Sharing the kinetic energy among the terms of a three-quarter-power potential for bottomonium

In the continuum in three dimensions, H = −0.2∇² + V(r), in GeV and GeV⁻¹, for two quarks of mass 5, with V(r) = −0.6/r^(3/4) + 0.3r^(3/4). Bound the lowest level E for ℓ = 0, ℓ = 1 and ℓ = 3 by splitting H into two one-term problems. Errors, in brackets, are relative to the kinetic energy.

Bounds are rounded outwards (lower ones down, upper ones up), and the scaled levels ε are rounded down. Errors come from the printed numbers.

Give each term a share x of T = −0.2∇². The lowest level of a sum is at least the sum of the lowest levels, which by scaling are 0.2·3^(8/5) ε/x^(3/5) for −0.6/r^(3/4) and 0.2·1.5^(8/11) x^(3/11) ε for 0.3r^(3/4). Each ε is the level for coefficients of unit size. It depends on λ, where the centrifugal term is (λ² − ¼)/r². Validated node counts bound ε from below. The best shares make ⟨T⟩ equal in the pieces' own ground states. Next, λ²/r² can have its own shares y, so that a piece's kinetic part is proportional to x(−d²/dr² − 1/(4r²)) + yλ²/r², and its own λ is λ√(y/x). The best y make the pieces agree on ⟨1/r²⟩ too. Moments are uncertified, as is a piece's slack, which is its energy in the true state minus its lowest level. Errors are measured from the middle of the true level's interval.

For ℓ = 0, λ = 0.5, and the true level has −0.0491697 < E < −0.0491696, ⟨T⟩ ≈ 0.385 and ⟨1/r²⟩ ≈ 3.37. With ε = −0.322269 and 2.10813, equal shares give −0.5666 + 0.4687, or E ≥ −0.098 (13%), and ⟨T⟩ ≈ 0.680 and 0.256. Shares 0.714 and 0.286 give −0.45753 + 0.40247, or E ≥ −0.0551 (1.5%), with ⟨T⟩ ≈ 0.384 and 0.384, and ⟨1/r²⟩ ≈ 3.60 and 2.84. With both kinds of share:
term | x | y | own λ | ε | level | ⟨1/r²⟩ | share of slack
−0.6/r^(3/4) | 0.64 | 0.803 | 0.56006 | −0.301782 | −0.45752 | 3.40 | 39%
0.3r^(3/4) | 0.36 | 0.197 | 0.36987 | 1.99497 | 0.40553 | 3.39 | 61%
This sums to E ≥ −0.0520 (0.74%), so y removes 52% of the error. The radial function exp(−½r/b) has ⟨H⟩ ≈ 0.05/b² − 0.339901/b^(3/4) + 0.663448b^(3/4). At b = 0.358 that is 0.3901 − 0.7344 + 0.3071, so E ≤ −0.037 (3.2%). The radial function exp(−½(r/b)^1.3) has ⟨H⟩ ≈ 0.1177983/b² − 0.46829116/b^(3/4) + 0.4614172b^(3/4). At b = 0.553 that is 0.3852022 − 0.7302509 + 0.2958950, so E ≤ −0.049153 (0.0043%).

For ℓ = 1, λ = 1.5, and the true level has 0.3824001 < E < 0.3824002, ⟨T⟩ ≈ 0.334 and ⟨1/r²⟩ ≈ 0.503. With ε = −0.145653 and 2.85386, equal shares give −0.25607 + 0.63450, or E ≥ 0.3784 (1.2%), and ⟨T⟩ ≈ 0.307 and 0.346. Shares 0.475 and 0.525 give −0.26407 + 0.64300, or E ≥ 0.3789 (1.0%), with ⟨T⟩ ≈ 0.334 and 0.334, and ⟨1/r²⟩ ≈ 0.539 and 0.475. With both kinds of share:
term | x | y | own λ | ε | level | ⟨1/r²⟩
−0.6/r^(3/4) | 0.34 | 0.536 | 1.8834 | −0.118715 | −0.263052 | 0.504
0.3r^(3/4) | 0.66 | 0.464 | 1.2577 | 2.6889 | 0.644846 | 0.504
This sums to E ≥ 0.38179 (0.18%), so y removes 83% of the error. The radial function r exp(−½(r/b)^1.4) has ⟨H⟩ ≈ 0.1960606/b² − 0.344701/b^(3/4) + 0.5731412b^(3/4). At b = 0.766 that is 0.3341433 − 0.4209892 + 0.4692813, so E ≤ 0.382436 (0.011%).

For ℓ = 3, λ = 3.5, and the true level has 0.8226756 < E < 0.8226757, ⟨T⟩ ≈ 0.367 and ⟨1/r²⟩ ≈ 0.123. With ε = −0.0645718 and 3.99759, equal shares give −0.1135 + 0.8888, or E ≥ 0.775 (13%), and ⟨T⟩ ≈ 0.136 and 0.485. Shares 0.269 and 0.731 give −0.16467 + 0.98578, or E ≥ 0.8211 (0.43%), with ⟨T⟩ ≈ 0.367 and 0.368, and ⟨1/r²⟩ ≈ 0.129 and 0.121. With both kinds of share:
term | x | y | own λ | ε | level | ⟨1/r²⟩
−0.6/r^(3/4) | 0.16 | 0.292 | 4.7282 | −0.0470255 | −0.163789 | 0.123
0.3r^(3/4) | 0.84 | 0.708 | 3.2133 | 3.85116 | 0.986363 | 0.123
This sums to E ≥ 0.82257 (0.029%), so y removes 93% of the error. The radial function r³ exp(−½(r/b)^1.5) has ⟨H⟩ ≈ 0.3647202/b² − 0.2617139/b^(3/4) + 0.7197132b^(3/4). At b = 0.996 that is 0.3676556 − 0.2625018 + 0.7175530, so E ≤ 0.822707 (0.0085%).